Weighted cluster bounds for the Hubbard model on the cross-linked ladder at n = 1

Spin-½ electrons move on an infinite one-dimensional lattice with sites A and B in each cell. Each cell's bonds, with the far end's cell offset in brackets, are of three types:
  α (legs): A–A(1), B–B(1), with t = 1
  β (rungs): A–B, with t = 1.5
  γ (diagonals): A–B(1), B–A(1), with t = −0.3
Each site has five bonds.

  H = −Σ_bonds t T_ij + Σ_sites U d_i,

with T_ij = Σ_σ (c†_iσ c_jσ + h.c.), n_i = n_i↑ + n_i↓ and d_i = n_i↑ n_i↓. Here U = 4. There is n = 1 electron per site, and e is the ground-state energy per site. How well do clusters of 2 to 8 sites, and stars, bound e from below?

Bounds are rounded outwards (lower ones down, upper ones up), and levels are rounded down unless marked “about”. Unless stated otherwise, gaps and percentages come from the printed numbers.

Single bonds. Sharing each site's terms equally among its bonds writes H as a sum of two-site operators h.
  α, 2 per cell: h = −T_12 + 0.8(d_1 + d_2). With N = 0 to 4 electrons the lowest levels are 0, −1, 0.4 − 0.4√26 ≥ −1.6397, −0.2 and 1.6.
  β, 1 per cell: h = −1.5 T_12 + 0.8(d_1 + d_2). The levels are 0, −1.5, 0.4 − 0.2√229 ≥ −2.6266, −0.7 and 1.6.
  γ, 2 per cell: h = 0.3 T_12 + 0.8(d_1 + d_2). The levels are 0, −0.3, 0.4 − 0.2√13 ≥ −0.3212, 0.5 and 1.6.
The minima add, so e ≥ [2 × (−1.6397) − 2.6266 + 2 × (−0.3212)]/2 = −3.2742.

Stars. Give each site its own terms, with μ = 2, and half of each of its bonds. Its neighbours then enter through a single orbital 2, with hopping ½√(Σt²).
  Σt² = 2 × 1² + 1.5² + 2 × 0.3², so h = −√1.1075 T_12 + 4 d_1 − 2 n_1, with lowest levels 0, −1 − 0.05√843 ≥ −2.4518, −1 − 0.1√543 ≥ −3.3303, −1 − 0.05√843 ≥ −2.4518 and 0 for N = 0 to 4.
So e ≥ [2 × (−3.3303) + 2 × 2]/2 = −1.3303.

Upper bounds come from trial states. Uncorrelated sites, filled at random so as to minimize just the on-site terms, have energy 0. A Hartree–Fock state in a doubled cell (local spins up to 0.34, hardly any net spin) gives e ≤ −0.8389. Matrix-product states of bond dimension 16, 40 and 100 give e ≤ −0.9005, −0.9184 and −0.9207. A gap is the distance from a lower bound to −0.9207, relative to the energy 0.9207 gained over the uncorrelated sites.

Anderson's clusters. Averaging a ground state over the lattice's symmetries keeps its energy and gives equivalent terms equal means. All sites are equivalent. So if a cluster operator h has the same total coefficient, for each type of term, as one cell of H − μ Σ n_i, then 2e − 2μ = ⟨h⟩, which is at least the lowest level λ of h over all sectors of particle number and Sᶻ. Each bound has its own best μ, and a cluster's means refer to a mixture of the lowest states of h with the right density. The table gives the lower bound on e when each total is shared equally, and when the shares are optimized. Sites are named by position, so B1 is site B of cell 1.
row | sites | shape | bonds | largest sector | equal weights | optimized | gap | seconds
(a) | A0 B0 A1 | triangle | 1α 1β 1γ | 9 | −1.8167 | −1.6833 | 83% | <0.1
(b) | A0 B0 A1 B1 | complete graph | 2α 2β 2γ | 36 | −1.2865 | −1.2865 | 40% | <0.1
(c) | A0 B0 A1 B1 A2 | five triangles | 3α 2β 3γ | 100 | −1.2446 | −1.1085 | 20% | 0.3
(d) | A0 B0 A1 B1 A2 B2 | eight triangles | 4α 3β 4γ | 400 | −1.1381 | −1.0627 | 15% | 0.3
(e) | A0 B0 A1 B1 A2 B2 A3 | nine triangles | 5α 3β 5γ | 1225 | −1.1215 | −1.0109 | 9.8% | 2
(f) | A0 B0 A1 B1 A2 B2 A3 B3 | twelve triangles | 6α 4β 6γ | 4900 | −1.0618 | −0.9784 | 6.3% | 6
Optimized, (e) with 7 sites beats every equal-weight row.

Number the sites as listed, from 1. Row (a) has bonds α 13, β 12, γ 23. Its optimized weights, at μ = 0.8, round to
  h = −2 T_13 − 1.5 T_12 + 0.6 T_23 + 6.96 d_1 − 0.27 d_2 + 1.31 d_3 − 2.27 n_1 + 0.58 n_2 + 0.09 n_3.
With 0, 1, 2, … electrons the lowest levels are about 0.00, −3.67, −4.970, −4.966, −4.965, −1.29, 4.80. The proved minimum gives e ≥ [−4.9696 + 0.8 × 2]/2 = −1.6848. A separate certificate, not shown, has less rounded coefficients, and its own minimum over all particle numbers gives −1.6833.

Row (c) has bonds α 13 24 35, β 12 34, γ 14 23 45. Its optimized weights, at μ = 1.54, round to
  h = −T_13 − 0.61 T_24 − 0.39 T_35 − 0.64 T_12 − 0.86 T_34 + 0.28 T_14 + 0.3 T_23 + 0.02 T_45 + 1.24 d_1 + 1.73 d_2 + 4.48 d_3 + 0.77 d_4 − 0.22 d_5 − 0.4 n_1 − 0.63 n_2 − 1.99 n_3 − 0.16 n_4 + 0.1 n_5.
The levels are about 0.00, −2.70, −4.24, −4.91, −5.294, −5.297, −5.299, −5.00, −4.30, −1.67, 1.84. The proved minimum gives e ≥ [−5.2991 + 1.54 × 2]/2 ≥ −1.1096. A separate certificate with less rounded coefficients gives −1.1085.

Row (d) has bonds α 13 24 35 46, β 12 34 56, γ 14 23 36 45. Its optimized weights, at μ = 2.28, round to
  h = −2(T_13 + T_24 + T_35 + T_46)/4 − 0.59(T_12 + T_56)/2 − 0.91 T_34 + 0.6(T_14 + T_23 + T_36 + T_45)/4 + 2.44(d_1 + d_2 + d_5 + d_6)/4 + 5.56(d_3 + d_4)/2 − 1.77(n_1 + n_2 + n_5 + n_6)/4 − 2.79(n_3 + n_4)/2.
The levels are about 0.00, −2.45, −4.20, −4.93, −5.63, −6.21, −6.685, −6.679, −6.58, −6.25, −5.82, −3.80, −1.12. The proved minimum gives e ≥ [−6.6854 + 2.28 × 2]/2 = −1.0627.

Row (f) has bonds α 13 24 35 46 57 68, β 12 34 56 78, γ 14 23 36 45 58 67. In its certificate, at μ = 1.57, h is the sum over rows of the coefficient times the average of the operators.
operators | equal share | mean at equal shares (uncertified) | optimized coefficient, rounded
T_ij on α bonds, total −2:
  T_13, T_24, T_57, T_68 | 2/3 | 0.78 | −0.97
  T_35, T_46 | 1/3 | 1.18 | −1.03
T_ij on β bonds, total −1.5:
  T_12, T_78 | 1/2 | 1.27 | −0.19
  T_34, T_56 | 1/2 | 0.56 | −1.31
T_ij on γ bonds, total 0.6:
  T_14, T_23, T_58, T_67 | 2/3 | −0.01 | 0.36
  T_36, T_45 | 1/3 | −0.0004 | 0.24
d_i, total 8:
  d_1, d_2, d_7, d_8 | 1/2 | 0.13 | 0.57
  d_3, d_4, d_5, d_6 | 1/2 | 0.14 | 7.43
n_i, total −3.14:
  n_1, n_2, n_7, n_8 | 1/2 | 1.01 | −0.06
  n_3, n_4, n_5, n_6 | 1/2 | 0.99 | −3.08
The levels are about 0.00, −1.83, −3.40, −4.11, −4.72, −4.84, −5.01, −5.065, −5.097, −5.00, −4.88, −4.73, −4.54, −3.75, −2.84, −0.71, 1.72. The proved minimum gives e ≥ [−5.0969 + 1.57 × 2]/2 ≥ −0.9785. A separate certificate with less rounded coefficients gives −0.9784. Equal weights let ⟨T_12⟩ exceed ⟨T_34⟩ by 0.71, and the optimum brings both to about 0.97.

Reweighting (f) gains 0.0834, or 59% of its gap at equal weights. By the unrounded bounds of separate runs, reweighting only T_ij gives 40% of that gain, only n_i gives under 1% and only d_i gives under 1%. Reweighting all but T_ij gives 1%, all but n_i gives 64% and all but d_i gives 41%.

The gap 0.0577 of (f) splits among the terms of H by the difference of their uncertified means:
term | coefficient per site | mean in the bound | in the best trial state | part of the gap
T_ij on α bonds | −1 | 0.78436 | 0.53888 | 0.245
T_ij on β bonds | −0.75 | 0.97069 | 1.11516 | −0.108
T_ij on γ bonds | 0.3 | −0.00484 | −0.00625 | −0.0004
d_i | 4 | 0.13386 | 0.11409 | −0.079

Result: −0.9784 ≤ e ≤ −0.9207, a gap of 6.3%. The lower bound comes from the separate certificate for row (f). The best mean-field energy found, −0.8389, is too high by 0.0818 to 0.1395.